He₄⁶⁺ as an even chain: a lower bound from the local energy of a Jastrow function, built term by term from a shortlist

Two electrons move around these fixed nuclei, with positions (x, y, z) in bohr:
  1: charge 2 at (0, 0, −1.5)
  2: charge 2 at (0, 0, −0.5)
  3: charge 2 at (0, 0, 0.5)
  4: charge 2 at (0, 0, 1.5)
E is the ground-state energy. In atomic units, without the constant repulsion between the nuclei, H = −∇²/2 + V, where ∇ acts on the coordinates of both electrons, u is the distance between them, and V is 1/u plus the sum over electrons and nuclei of −(charge)/(distance). Write Δ for ∇².
A variational calculation with many Gaussians gives −13.536, a little above E (computed). The task is to prove a lower bound without a basis set.

Terms that are alike share a coefficient, and are written as sums:
  Σ is over all the nuclei
  Σ_A is over nuclei 1 and 4
  Σ_B is over nuclei 2 and 3
  Σ_K is over the pairs (1, 2) and (4, 3), 1.0 apart
Inside a sum, a is an electron's distance from the first nucleus and b from the second. So |∇a| = 1 and Δa = 2/a, and c = ∇a·∇b is the cosine of the angle between the directions to the two nuclei. Also r² = x² + y² + z². A term for one electron stands for its sum over both.
Terms for both electrons depend on u and, inside a sum, on the electrons' distances a₁ and a₂ from the nucleus, on Hylleraas's coordinates s = a₁ + a₂ and t = a₁ − a₂, and on the scalar product h of their positions measured from it. In those terms p = a₁a₂, and c is instead h/p, the cosine of the angle between the electrons. Then
  |∇s|² = 2, |∇t|² = 2, |∇u|² = 2, |∇h|² = (s² + t²)/2, ∇s·∇t = 0, ∇s·∇u = s(1 − c)/u, ∇s·∇h = sc, ∇t·∇u = t(1 + c)/u, ∇t·∇h = −tc, ∇u·∇h = −u, Δs = 2s/p, Δt = −2t/p, Δu = 4/u, Δh = 0.
They may also use w = z/(0.5 + r²), with a subscript for the electron.

The local energy of φ = exp(−S) is
  W = Hφ/φ = V + ΔS/2 − |∇S|²/2.
For any state ψ, integration by parts gives ⟨ψ|H − W|ψ⟩ = ∫|∇ψ − ψ∇φ/φ|²/2 ≥ 0, so E ≥ inf W (Barta's inequality). Here S must be finite inside the region. It may have cusps, but no kink across a surface, which would add a delta function to W. W is concave in the coefficients of S, so optimizing them is a convex problem with one constraint for each configuration, and only a few constraints are active. Adding a multiple of f to S changes W at the rate Δf/2 − ∇S·∇f. It can raise the best bound by at most its coefficient times the sum of these rates, weighted by the active constraints' Lagrange multipliers. Limits are for ε → 0⁺. Where W diverges, the constraint is that its leading coefficient is not negative, and the rates are those of that coefficient. The rates use the printed coefficients. Multipliers and optimized values are only computed. The multipliers add up to 1, apart from those where W diverges, and negligible ones are left out. “Proved” means that W ≥ the bound was verified for all configurations by interval arithmetic on boxes, with 1/r as a coordinate far away, and with each pole bounded through its coefficient. In six dimensions that is costly, so only the last S is proved. To keep it affordable, the optimization holds the coefficient of each pole at a nucleus above 0.024, and that of 1/u above 0.15. The proved bound is rounded down, and the gaps and the final percentage come from the printed energies.

Start with S = α Σ_A(a) + β Σ_B(a), a product of orbitals on all the nuclei. W's poles at the nuclei must not be negative, so α ≥ 2 and β ≥ 2. But far away all the ∇a are parallel, so |∇S|² tends to at least 128, and the best bound is only −64. S needs each cusp only near its own nucleus.

The first new term comes from a scan of logarithms and reciprocals of sums over the nuclei, with constants sized from the charges and the variational calculation. Every candidate in turn is added, with all the coefficients roughly optimized, and one is picked by how much of the gap to the computed E it closes, with a penalty for its length. The other candidates shown are sampled afterwards, favouring those that gain, but leaving out any that beat it or nearly tie.

Round 1. About 40 candidates are tried for a term γf, including these:
  f = 1/Σ(1/(3 + a)), for which, with m for the sum, ∇m = Σ((−1/(3 + a)²)∇a), Δm = Σ(2/(3 + a)³ − 2/(a(3 + a)²)) and Δf = 2|∇m|²/m³ − Δm/m².
  f = ln(0.5 Σ_A(exp(−2a)) + Σ_B(exp(−2a))).
  f = ln(Σ(1/(3 + a)²)), for which, with m for the sum, ∇m = Σ((−2/(3 + a)³)∇a), Δm = Σ(6/(3 + a)⁴ − 4/(a(3 + a)³)) and Δf = Δm/m − |∇m|²/m².
With all the coefficients optimized again:
  f | best γ | bound
  1/Σ(1/(3 + a)) | 28 | −15.0
  ln(0.5 Σ_A(exp(−2a)) + Σ_B(exp(−2a))) | −1.2 | −14.2
  ln(Σ(1/(3 + a)²)) | −9.3 | −15.4
Keep ln(0.5 Σ_A(exp(−2a)) + Σ_B(exp(−2a))), so that S = α Σ_A(a) + β Σ_B(a) + γ ln(0.5 Σ_A(exp(−2a)) + Σ_B(exp(−2a))).
Refined further, the optimum has γ ≈ −1.2, β ≈ 0.0776 and α ≈ 0.312, and before rounding gives inf W ≈ −14.2 (computed), which leaves a gap of 0.66 to the computed E.
At the optimum, the active constraints are:
  (1) electron 1 at (0, 0, 1.9), 0.40 from nucleus 4; electron 2 at (0, 0, −0.1), 0.40 from nucleus 2; u ≈ 2.0: multiplier 0.41
  (2) electron 1 at (0.13, 0, −0.12), 0.40 from nucleus 2; electron 2 at (−0.44, 0, 1.05), 0.63 from nucleus 4; u ≈ 1.3: multiplier 0.34
  (3) electron 1 at (0.32, 0, −0.88), 0.50 from nucleus 2; electron 2 at (−0.32, 0, 0.88), 0.50 from nucleus 3; u ≈ 1.9: multiplier 0.25

Later terms often gain nothing until others are there, so a larger search, which is not shown, first makes a shortlist. From about 210 simple terms, sized in the same way, it adds many to S, picking each to reduce the mean square of W's shortfall below a goal near the computed E. It then drops the least useful of them until 10 are left, and repeats the adding and dropping twice more.
The later rounds go back to the S of round 1, and only decide in what order to add these terms, and when to stop. Each optimizes roughly with every unused one, then fully with the three that look best, and keeps the best of those. Their pairs are tried too, and the best pair is kept instead if it does clearly better and none of the three gains much alone. Only then are the pairs shown, without near-ties. A few other terms are drawn at random for comparison. They are never kept, and are left out if they nearly tie with the best of the three, or beat it.

Round 2. The shortlist has 10 candidates for a term δf, and these look best:
  f = Σ_B(u/(3 + s)), Δf = Σ_B(4/(u(3 + s)) − 2s(1 − c)/(u(3 + s)²) − 2su/(p(3 + s)²) + 4u/(3 + s)³).
  f = u, Δf = 4/u.
  f = z²/√(1 + r²), Δf = −7z²/((1 + r²)√(1 + r²)) + 3r²z²/((1 + r²)²√(1 + r²)) + 2/√(1 + r²).
Others, for comparison:
  f = Σ_K((a − b)²/(a + b)²), Δf = Σ_K(4(a − b)/(a(a + b)²) − 4(a − b)/(b(a + b)²) + 4(1 − c)/(a + b)² − 4(a − b)²/(a(a + b)³) − 4(a − b)²/(b(a + b)³) + 12(1 + c)(a − b)²/(a + b)⁴).
  f = z²/√(0.1 + r²), Δf = −7z²/((0.1 + r²)√(0.1 + r²)) + 3r²z²/((0.1 + r²)²√(0.1 + r²)) + 2/√(0.1 + r²).
  f = Σ(t²/(0.5 + s)), Δf = Σ(4/(0.5 + s) − 4t²/(p(0.5 + s)) − 2st²/(p(0.5 + s)²) + 4t²/(0.5 + s)³).
  f = Σ_K(b/(0.2 + a)), Δf = Σ_K(2/(b(0.2 + a)) − 2b/(a(0.2 + a)²) − 2c/(0.2 + a)² + 2b/(0.2 + a)³).
With all the coefficients optimized again:
  f | rates at (1), (2), (3) | weighted sum | best δ | bound
  Σ_B(u/(3 + s)) | −0.59, −0.21, −0.89 | −0.54 | −0.27 | −14.12
  u | −1.7, 0.0075, −2.2 | −1.2 | −0.11 | −14.12
  z²/√(1 + r²) | −2.8, 0.13, −2.3 | −1.7 | −0.096 | −14.11
  Σ_K((a − b)²/(a + b)²) | −0.083, 0.31, 5.0 | 1.3 | 0.013 | −14.19
  z²/√(0.1 + r²) | −1.4, 1.1, −3.1 | −0.98 | −0.025 | −14.19
  Σ(t²/(0.5 + s)) | −5.7, −0.26, −3.4 | −3.3 | −0.022 | −14.15
  Σ_K(b/(0.2 + a)) | 3.7, 1.2, 0.026 | 1.9 | 0.0049 | −14.20
Keep z²/√(1 + r²), so that S = α Σ_A(a) + β Σ_B(a) + γ ln(0.5 Σ_A(exp(−2a)) + Σ_B(exp(−2a))) + δz²/√(1 + r²).
Refined further, the optimum has δ ≈ −0.0987, γ ≈ −1.13, β ≈ 0.157 and α ≈ 0.31, and before rounding gives inf W ≈ −14.11 (computed), which leaves a gap of 0.57.
At the optimum, the active constraints are:
  (1) electron 1 at (0.4, 0, −0.4), 0.41 from nucleus 2; electron 2 at (−0.5, 0, 0.8), 0.58 from nucleus 3; u ≈ 1.5: multiplier 0.96
  (2) electron 1 at (0, 0, 1.67), 0.17 from nucleus 4; electron 2 at (0, 0, −0.1), 0.40 from nucleus 2; u ≈ 1.8: multiplier 0.04
  (3) electron 1 at (ε, 0, 0.5), on nucleus 3; electron 2 at (0.5, 0, −0.5), 0.50 from nucleus 2; u ≈ 1.1: εW → β − 1.65γ − 2 (to three digits), multiplier 0.86

Round 3. The shortlist has nine candidates for a term ηf, and these look best:
  f = Σ_B(u³/(0.5 + s)³), Δf = Σ_B(24u/(0.5 + s)³ − 18su(1 − c)/(0.5 + s)⁴ − 6su³/(p(0.5 + s)⁴) + 24u³/(0.5 + s)⁵).
  f = u.
  f = Σ_B(u/(3 + s)).
Another, for comparison:
  f = Σ_B(ln(0.5 + a)), Δf = Σ_B(2/(a(0.5 + a)) − 1/(0.5 + a)²).
With all the coefficients optimized again:
  f | rates at (1), (2), (3) | weighted sum | best η | bound
  Σ_B(u³/(0.5 + s)³) | −1.8, −1.0, −0.61 | −2.3 | −0.038 | −14.06
  u | −2.0, −1.5, 0 | −2.0 | −0.053 | −14.03
  Σ_B(u/(3 + s)) | −0.86, −0.57, −0.066 | −0.91 | −0.12 | −14.02
  Σ_B(ln(0.5 + a)) | −1.93, 0.599, 2 | −0.11 | no gain (meaning under about 1% of what is left to gain)
Keep Σ_B(u/(3 + s)), so that S = α Σ_A(a) + β Σ_B(a) + γ ln(0.5 Σ_A(exp(−2a)) + Σ_B(exp(−2a))) + δz²/√(1 + r²) + η Σ_B(u/(3 + s)).
Refined further, the optimum has η ≈ −0.12, δ ≈ −0.129, γ ≈ −1.12, β ≈ 0.177 and α ≈ 0.331, and before rounding gives inf W ≈ −14.02 (computed), which leaves a gap of 0.48.
At the optimum, the active constraints are:
  (1) electron 1 at (0.29, 0, −0.34), 0.33 from nucleus 2; electron 2 at (0.54, 0, 1.02), 0.72 from nucleus 4; u ≈ 1.4: multiplier 0.72
  (2) electron 1 at (0.55, 0, −0.44), 0.55 from nucleus 2; electron 2 at (−0.56, 0, 0.45), 0.56 from nucleus 3; u ≈ 1.4: multiplier 0.17
  (3) electron 1 at (0.011, 0, 1.679), 0.18 from nucleus 4; electron 2 at (0.26, 0, −0.19), 0.40 from nucleus 2; u ≈ 1.9: multiplier 0.11
  (4) electron 1 at (ε, 0, 0.5), on nucleus 3; electron 2 at (1/ε, 0, 0.1/ε), far away: εW → β − 1.65γ − 2 (to three digits), multiplier 0.38

Round 4. The shortlist has eight candidates for a term ζf, and these look best:
  f = w₁w₂.
  f = Σ_B(u³/(0.5 + s)³).
  f = Σ_A(t²/(2 + u)²), Δf = Σ_A(4/(2 + u)² − 4t²/(p(2 + u)²) − 8t²(2 + c)/(u(2 + u)³) + 12t²/(2 + u)⁴).
Others, for comparison:
  f = Σ(1/((0.3 + a₁²)(0.3 + a₂²))).
  f = Σ_A(u²/(3 + s)²), Δf = Σ_A(12/(3 + s)² − 8s(1 − c)/(3 + s)³ − 4su²/(p(3 + s)³) + 12u²/(3 + s)⁴).
With all the coefficients optimized again:
  f | rates at (1), (2), (3), (4) | weighted sum | best ζ | bound
  w₁w₂ | 0.79, 0.26, 0.44, 0 | 0.66 | 0.16 | −13.96
  Σ_B(u³/(0.5 + s)³) | 1.8, −1.8, −0.50, 0 | 0.94 | 0.13 | −13.97
  Σ_A(t²/(2 + u)²) | −0.30, 0.33, −0.50, 0 | −0.21 | −0.25 | −14.00
  Σ(1/((0.3 + a₁²)(0.3 + a₂²))) | 4.6, 11, −0.62, 0 | 5.1 | 0.015 | −13.98
  Σ_A(u²/(3 + s)²) | 0.24, −0.26, −0.50, 0 | 0.074 | 0.52 | −14.00
Keep w₁w₂, so that S = α Σ_A(a) + β Σ_B(a) + γ ln(0.5 Σ_A(exp(−2a)) + Σ_B(exp(−2a))) + δz²/√(1 + r²) + η Σ_B(u/(3 + s)) + ζw₁w₂.
Refined further, the optimum has ζ ≈ 0.164, η ≈ −0.161, δ ≈ −0.137, γ ≈ −1.12, β ≈ 0.175 and α ≈ 0.318, and before rounding gives inf W ≈ −13.96 (computed), which leaves a gap of 0.42.
At the optimum, the active constraints are:
  (1) electron 1 at (0.45, 0, −0.33), 0.48 from nucleus 2; electron 2 at (0.57, 0, 1.06), 0.72 from nucleus 4; u ≈ 1.4: multiplier 0.5
  (2) electron 1 at (0.1, 0, 0), 0.51 from nuclei 2 and 3; electron 2 at (0.5, 0, 1.2), 0.58 from nucleus 4; u ≈ 1.3: multiplier 0.27
  (3) electron 1 at (−0.6, 0, 0.4), 0.61 from nucleus 3; electron 2 at (0.6, 0, −0.4), 0.61 from nucleus 2; u ≈ 1.4: multiplier 0.12
  (4) electron 1 at (0.01, 0, 1.65), 0.15 from nucleus 4; electron 2 at (0.1, 0, 0), 0.51 from nuclei 2 and 3; u ≈ 1.7: multiplier 0.11
  (5) electron 1 at (ε, 0, 0.5), on nucleus 3; electron 2 at (1/ε, 0, 0.1/ε), far away: εW → β − 1.65γ − 2 (to three digits), multiplier 0.67

Round 5. The shortlist has seven candidates for a term κf, and these look best:
  f = Σ_B(u³/(0.5 + s)³).
  f = Σ_K(ab/(a + b)), Δf = Σ_K(2a/(b(a + b)) + 2b/(a(a + b)) + 2c/(a + b) − 2a(2 + c)/(a + b)² − 2b(2 + c)/(a + b)² + 4ab(1 + c)/(a + b)³).
  f = Σ_A(t²/(2 + u)²).
Others, for comparison:
  f = Σ_B(√(0.3 + a²)), Δf = Σ_B(3/√(0.3 + a²) − a²/((0.3 + a²)√(0.3 + a²))).
  f = Σ_A(t²/((2 + s)(2 + u))), Δf = Σ_A(4/((2 + s)(2 + u)) − 4t²/(p(2 + s)(2 + u)) − 4t²(2 + c)/(u(2 + s)(2 + u)²) + 4t²/((2 + s)(2 + u)³) − 2st²/(p(2 + s)²(2 + u)) + 2st²(1 − c)/(u(2 + s)²(2 + u)²) + 4t²/((2 + s)³(2 + u))).
With all the coefficients optimized again:
  f | rates at (1), (2), (3), (4), (5) | weighted sum | best κ | bound
  Σ_B(u³/(0.5 + s)³) | 1.8, 0.32, −1.9, −1.2, 0 | 0.63 | 0.086 | −13.94
  Σ_K(ab/(a + b)) | −1.1, 1.2, −1.5, 2.9, 1.0 | 0.58 | 0.20 | −13.88
  Σ_A(t²/(2 + u)²) | −0.27, −0.19, 0.39, −0.85, 0 | −0.23 | −0.20 | −13.94
  Σ_B(√(0.3 + a²)) | −0.794, 2.05, −1.06, −1.11, 0 | −0.093 | no gain
  Σ_A(t²/((2 + s)(2 + u))) | −0.0058, 0.039, 0.25, −0.76, 0 | −0.046 | no gain
Keep Σ_K(ab/(a + b)), so that S = α Σ_A(a) + β Σ_B(a) + γ ln(0.5 Σ_A(exp(−2a)) + Σ_B(exp(−2a))) + δz²/√(1 + r²) + η Σ_B(u/(3 + s)) + ζw₁w₂ + κ Σ_K(ab/(a + b)).
Refined further, the optimum has κ ≈ 0.205, ζ ≈ 0.213, η ≈ −0.161, δ ≈ −0.163, γ ≈ −1.02, β ≈ 0.13 and α ≈ 0.355, and before rounding gives inf W ≈ −13.88 (computed), which leaves a gap of 0.34.
At the optimum, the active constraints are:
  (1) electron 1 at (0.4, 0, 0.56), 0.40 from nucleus 3; electron 2 at (0.62, 0, −0.71), 0.65 from nucleus 2; u ≈ 1.3: multiplier 0.58
  (2) electron 1 at (0.19, 0, 0.12), 0.42 from nucleus 3; electron 2 at (−0.24, 0, 1.02), 0.54 from nucleus 4; u ≈ 1.0: multiplier 0.21
  (3) electron 1 at (−0.6, 0, 0.4), 0.61 from nucleus 3; electron 2 at (0.6, 0, −0.4), 0.61 from nucleus 2; u ≈ 1.4: multiplier 0.14
  (4) electron 1 at (0.1, 0, 0.561), 0.12 from nucleus 3; electron 2 at (0.04, 0, 1.75), 0.25 from nucleus 4; u ≈ 1.2: multiplier 0.04
  (5) electron 1 at (0.3, 0, 0.5), 0.30 from nucleus 3; electron 2 at (0.8, 0, −0.6), 0.81 from nucleus 2; u ≈ 1.2: multiplier 0.03
  (6) electron 1 at (ε, 0, 0.5), on nucleus 3; electron 2 at (1/ε, 0, 0.1/ε), far away: εW → β − 1.65γ + κ − 2 (to three digits), multiplier 0.66

Round 6. The shortlist has six candidates for a term νf, and these look best:
  f = u.
  f = Σ_B(u³/(0.5 + s)³).
  f = Σ_A(t²/(2 + u)²).
With all the coefficients optimized again:
  f | rates at (1), (2), (3), (4), (5), (6) | weighted sum | best ν | bound
  u | 0.570, 0.238, −2.55, −0.0661, 1.02, 0 | 0.052 | no gain
  Σ_B(u³/(0.5 + s)³) | 1.8, −1.0, −1.8, −0.11, 2.1, 0 | 0.64 | 0.068 | −13.86
  Σ_A(t²/(2 + u)²) | −0.41, −0.45, 0.39, −0.031, −0.25, 0 | −0.29 | −0.12 | −13.87
Some pairs, as νf + τg:
  f | g | best ν, τ | bound
  Σ_B(u³/(0.5 + s)³) | Σ_A(t²/(2 + u)²) | 0.079, −0.15 | −13.84
  Σ_B(u³/(0.5 + s)³) | u | 0.071, 0.12 | −13.85
  Σ_A(t²/(2 + u)²) | u | −0.16, 0.13 | −13.85
Keep Σ_B(u³/(0.5 + s)³) and Σ_A(t²/(2 + u)²), so that S = α Σ_A(a) + β Σ_B(a) + γ ln(0.5 Σ_A(exp(−2a)) + Σ_B(exp(−2a))) + δz²/√(1 + r²) + η Σ_B(u/(3 + s)) + ζw₁w₂ + κ Σ_K(ab/(a + b)) + ν Σ_B(u³/(0.5 + s)³) + τ Σ_A(t²/(2 + u)²).
Refined further, the optimum has τ ≈ −0.144, ν ≈ 0.0768, κ ≈ 0.183, ζ ≈ 0.157, η ≈ −0.414, δ ≈ −0.125, γ ≈ −1.05, β ≈ 0.136 and α ≈ 0.341, and before rounding gives inf W ≈ −13.84 (computed), which leaves a gap of 0.30.
At the optimum, the active constraints are:
  (1) electron 1 at (0.4, 0, 0.4), 0.41 from nucleus 3; electron 2 at (0.65, 0, −0.53), 0.65 from nucleus 2; u ≈ 0.96: multiplier 0.36
  (2) electron 1 at (0.29, 0, −0.02), 0.56 from nucleus 2; electron 2 at (−0.36, 0, 1.01), 0.61 from nucleus 4; u ≈ 1.2: multiplier 0.31
  (3) electron 1 at (0.55, 0, −0.57), 0.55 from nucleus 2; electron 2 at (−0.55, 0, 0.59), 0.56 from nucleus 3; u ≈ 1.6: multiplier 0.23
  (4) electron 1 at (0, 0, 0.61), 0.11 from nucleus 3; electron 2 at (0, 0, 1.8), 0.30 from nucleus 4; u ≈ 1.2: multiplier 0.1
  (5) electron 1 at (ε, 0, 0.5), on nucleus 3; electron 2 at (0.03, 0, −0.57), 0.076 from nucleus 2; u ≈ 1.1: εW → β − 1.65γ − 0.0646η + κ − 0.605ν − 2 (to three digits), multiplier 0.37

Round 7. The shortlist has four candidates for a term ξf, and these look best:
  f = Σ_K(a/(a + b)), Δf = Σ_K(2/(a(a + b)) − 2(2 + c)/(a + b)² − 2a/(b(a + b)²) + 4a(1 + c)/(a + b)³).
  f = Σ_B(h²/(0.5 + s)⁴), Δf = Σ_B((s² + t²)/(0.5 + s)⁴ − 8h²s/(p(0.5 + s)⁵) − 16hsc/(0.5 + s)⁵ + 40h²/(0.5 + s)⁶).
  f = Σ_A(t²/(1 + s)²), Δf = Σ_A(4/(1 + s)² − 4t²/(p(1 + s)²) − 4st²/(p(1 + s)³) + 12t²/(1 + s)⁴).
Others, for comparison:
  f = Σ_A(h/(0.5 + s)³), Δf = Σ_A(−6hs/(p(0.5 + s)⁴) − 6sc/(0.5 + s)⁴ + 24h/(0.5 + s)⁵).
  f = z²/(0.1 + r²), Δf = 2/(0.1 + r²) − 14z²/(0.1 + r²)² + 8r²z²/(0.1 + r²)³.
With all the coefficients optimized again:
  f | rates at (1), (2), (3), (4), (5) | weighted sum | best ξ | bound
  Σ_K(a/(a + b)) | 0.74, 0.39, 1.0, −5.5, −1.0 | −0.30 | −0.073 | −13.83
  Σ_B(h²/(0.5 + s)⁴) | −0.051, −0.18, −0.081, −0.10, 0 | −0.10 | −0.53 | −13.81
  Σ_A(t²/(1 + s)²) | 0.28, 0.048, 0.15, 1.1, 0 | 0.26 | 0.28 | −13.80
  Σ_A(h/(0.5 + s)³) | −0.091, 0.013, 0.12, 0.99, 0 | 0.098 | 0.11 | −13.83
  z²/(0.1 + r²) | 1.6, 4.6, 0.82, −6.3, 0 | 1.6 | 0.013 | −13.83
Keep Σ_A(t²/(1 + s)²), so that S = α Σ_A(a) + β Σ_B(a) + γ ln(0.5 Σ_A(exp(−2a)) + Σ_B(exp(−2a))) + δz²/√(1 + r²) + η Σ_B(u/(3 + s)) + ζw₁w₂ + κ Σ_K(ab/(a + b)) + ν Σ_B(u³/(0.5 + s)³) + τ Σ_A(t²/(2 + u)²) + ξ Σ_A(t²/(1 + s)²).
Refined further, the optimum has ξ ≈ 0.285, τ ≈ −0.337, ν ≈ 0.0681, κ ≈ 0.222, ζ ≈ 0.179, η ≈ −0.422, δ ≈ −0.0991, γ ≈ −1.06, β ≈ 0.0745 and α ≈ 0.394, and before rounding gives inf W ≈ −13.803 (computed), which leaves a gap of 0.27.
At the optimum, the active constraints are:
  (1) electron 1 at (0.21, 0, 0.41), 0.23 from nucleus 3; electron 2 at (0.8, 0, −0.2), 0.85 from nucleus 2; u ≈ 0.85: multiplier 0.41
  (2) electron 1 at (0.26, 0, 0.03), 0.54 from nucleus 3; electron 2 at (−0.34, 0, 0.98), 0.59 from nucleus 3; u ≈ 1.1: multiplier 0.24
  (3) electron 1 at (0.55, 0, −0.68), 0.58 from nucleus 2; electron 2 at (−0.55, 0, 0.68), 0.58 from nucleus 3; u ≈ 1.7: multiplier 0.23
  (4) electron 1 at (−0.02, 0, 1.74), 0.24 from nucleus 4; electron 2 at (0.27, 0, −0.8), 0.40 from nucleus 2; u ≈ 2.6: multiplier 0.11
  (5) electron 1 at (0, 0, −1.74), 0.24 from nucleus 1; electron 2 at (0, 0, 1.74), 0.24 from nucleus 4; u ≈ 3.5: multiplier 0.01
  (6) electron 1 at (ε, 0, 0.5), on nucleus 3; electron 2 at (0.11, 0, −0.51), 0.11 from nucleus 2; u ≈ 1.0: εW → β − 1.65γ − 0.063η + κ − 0.596ν − 2 (to three digits), multiplier 0.18

Round 8. The shortlist has three candidates for a term θf:
  f = u.
  f = Σ_B(h²/(0.5 + s)⁴).
  f = Σ_K(a/(a + b)).
Others, for comparison:
  f = Σ_K(ln(1 + ab)), Δf = Σ_K(2a/(b(1 + ab)) + 2b/(a(1 + ab)) + 2c/(1 + ab) − a²/(1 + ab)² − b²/(1 + ab)² − 2abc/(1 + ab)²).
  f = Σ_A(√(1 + a²)), Δf = Σ_A(3/√(1 + a²) − a²/((1 + a²)√(1 + a²))).
  f = Σ_B(u³/(1 + s)³), Δf = Σ_B(24u/(1 + s)³ − 18su(1 − c)/(1 + s)⁴ − 6su³/(p(1 + s)⁴) + 24u³/(1 + s)⁵).
With all the coefficients optimized again:
  f | rates at (1), (2), (3), (4), (5), (6) | weighted sum | best θ | bound
  u | 2.58, −0.179, −2.64, −3.72, −5.73, 0 | −0.059 | −0.063 | −13.799
  Σ_B(h²/(0.5 + s)⁴) | −0.14, −0.20, −0.13, −0.12, −0.20, 0 | −0.15 | −0.59 | −13.749
  Σ_K(a/(a + b)) | −0.472, 0.288, 1.09, 0.789, 0.612, −1.00 | 0.039 | no gain
  Σ_K(ln(1 + ab)) | 0.95, 1.7, −2.5, −1.7, −2.6, 1.0 | 0.19 | 0.026 | −13.800
  Σ_A(√(1 + a²)) | 0.15, 1.4, −0.50, −1.4, −4.0, 0 | 0.089 | 0.26 | −13.787
  Σ_B(u³/(1 + s)³) | 1.32, −0.237, −1.32, −1.57, −1.52, −0.190 | −0.041 | no gain
Keep Σ_B(h²/(0.5 + s)⁴), so that S = α Σ_A(a) + β Σ_B(a) + γ ln(0.5 Σ_A(exp(−2a)) + Σ_B(exp(−2a))) + δz²/√(1 + r²) + η Σ_B(u/(3 + s)) + ζw₁w₂ + κ Σ_K(ab/(a + b)) + ν Σ_B(u³/(0.5 + s)³) + τ Σ_A(t²/(2 + u)²) + ξ Σ_A(t²/(1 + s)²) + θ Σ_B(h²/(0.5 + s)⁴).
Refined further, the optimum has θ ≈ −0.585, ξ ≈ 0.421, τ ≈ −0.409, ν ≈ 0.125, κ ≈ 0.239, ζ ≈ 0.218, η ≈ −0.598, δ ≈ −0.0673, γ ≈ −1.09, β ≈ 0.0308 and α ≈ 0.414, and before rounding gives inf W ≈ −13.749 (computed), which leaves a gap of 0.21.
At the optimum, the active constraints are:
  (1) electron 1 at (−0.01, 0.56, −0.48), 0.56 from nucleus 2; electron 2 at (0.56, 0, 0.48), 0.56 from nucleus 3; u ≈ 1.2: multiplier 0.54
  (2) electron 1 at (0, 0, 1.8), 0.30 from nucleus 4; electron 2 at (0, 0, −0.9), 0.40 from nucleus 2; u ≈ 2.7: multiplier 0.16
  (3) electron 1 at (0.04, 0.2, 0.08), 0.47 from nucleus 3; electron 2 at (0.3, 0, 1.04), 0.55 from nucleus 4; u ≈ 1.0: multiplier 0.14
  (4) electron 1 at (0.2, 0, 0.38), 0.23 from nucleus 3; electron 2 at (0.42, 0, −0.08), 0.59 from nucleus 2; u ≈ 0.51: multiplier 0.14
  (5) electron 1 at (−0.2, 0.2, 0.5), 0.28 from nucleus 3; electron 2 at (0.3, 0, 0), 0.58 from nuclei 2 and 3; u ≈ 0.73: multiplier 0.02
  (6) electron 1 at (ε, 0, 0.5), on nucleus 3; electron 2 at (0.9, 0, 1.2), 0.95 from nucleus 4; u ≈ 1.1: εW → β − 1.65γ − 0.0665η + κ − 0.614ν − 2 (to three digits), multiplier 0.57

Round 9. The shortlist has two candidates for a term ωf:
  f = u.
  f = Σ_K(a/(a + b)).
Another, for comparison:
  f = ln(0.1 + r²), Δf = 6/(0.1 + r²) − 4r²/(0.1 + r²)².
With all the coefficients optimized again:
  f | rates at (1), (2), (3), (4), (5), (6) | weighted sum | best ω | bound
  u | −0.68, −3.8, 0.97, 5.2, 0.66, 0 | −0.098 | −0.080 | −13.743
  Σ_K(a/(a + b)) | 0.94, 0.59, 0.12, −0.85, −0.59, −1.0 | −0.082 | −0.057 | −13.746
  ln(0.1 + r²) | −4.4, −4.5, 12, 6.5, 7.1, 0 | −0.36 | no gain
One pair, as ωf + σg:
  f | g | best ω, σ | bound
  u | Σ_K(a/(a + b)) | −0.16, −0.078 | −13.729
Keep u and Σ_K(a/(a + b)), so that S = α Σ_A(a) + β Σ_B(a) + γ ln(0.5 Σ_A(exp(−2a)) + Σ_B(exp(−2a))) + δz²/√(1 + r²) + η Σ_B(u/(3 + s)) + ζw₁w₂ + κ Σ_K(ab/(a + b)) + ν Σ_B(u³/(0.5 + s)³) + τ Σ_A(t²/(2 + u)²) + ξ Σ_A(t²/(1 + s)²) + θ Σ_B(h²/(0.5 + s)⁴) + ωu + σ Σ_K(a/(a + b)).
Refined further, the optimum has σ ≈ −0.0778, ω ≈ −0.161, θ ≈ −0.753, ξ ≈ 0.467, τ ≈ −0.471, ν ≈ 0.158, κ ≈ 0.213, ζ ≈ 0.206, η ≈ −0.341, δ ≈ −0.0144, γ ≈ −1.08, β ≈ 0.0197 and α ≈ 0.481, and before rounding gives inf W ≈ −13.73 (computed), which leaves a gap of 0.19.

With the coefficients rounded one at a time, optimizing the rest again, and with room left for the interval arithmetic,
  S = 0.47 Σ_A(a) + 0.02 Σ_B(a) − 1.095 ln(0.5 Σ_A(exp(−2a)) + Σ_B(exp(−2a))) − 0.005z²/√(1 + r²) − 0.36 Σ_B(u/(3 + s)) + 0.2w₁w₂ + 0.2 Σ_K(ab/(a + b)) + 0.17 Σ_B(u³/(0.5 + s)³) − 0.5 Σ_A(t²/(2 + u)²) + 0.46 Σ_A(t²/(1 + s)²) − 0.8 Σ_B(h²/(0.5 + s)⁴) − 0.16u − 0.08 Σ_K(a/(a + b))
is proved to give E ≥ −13.76. Without the electrons' repulsion the energy would be −14.648 (computed), so the bound recovers about 80% of what the repulsion adds.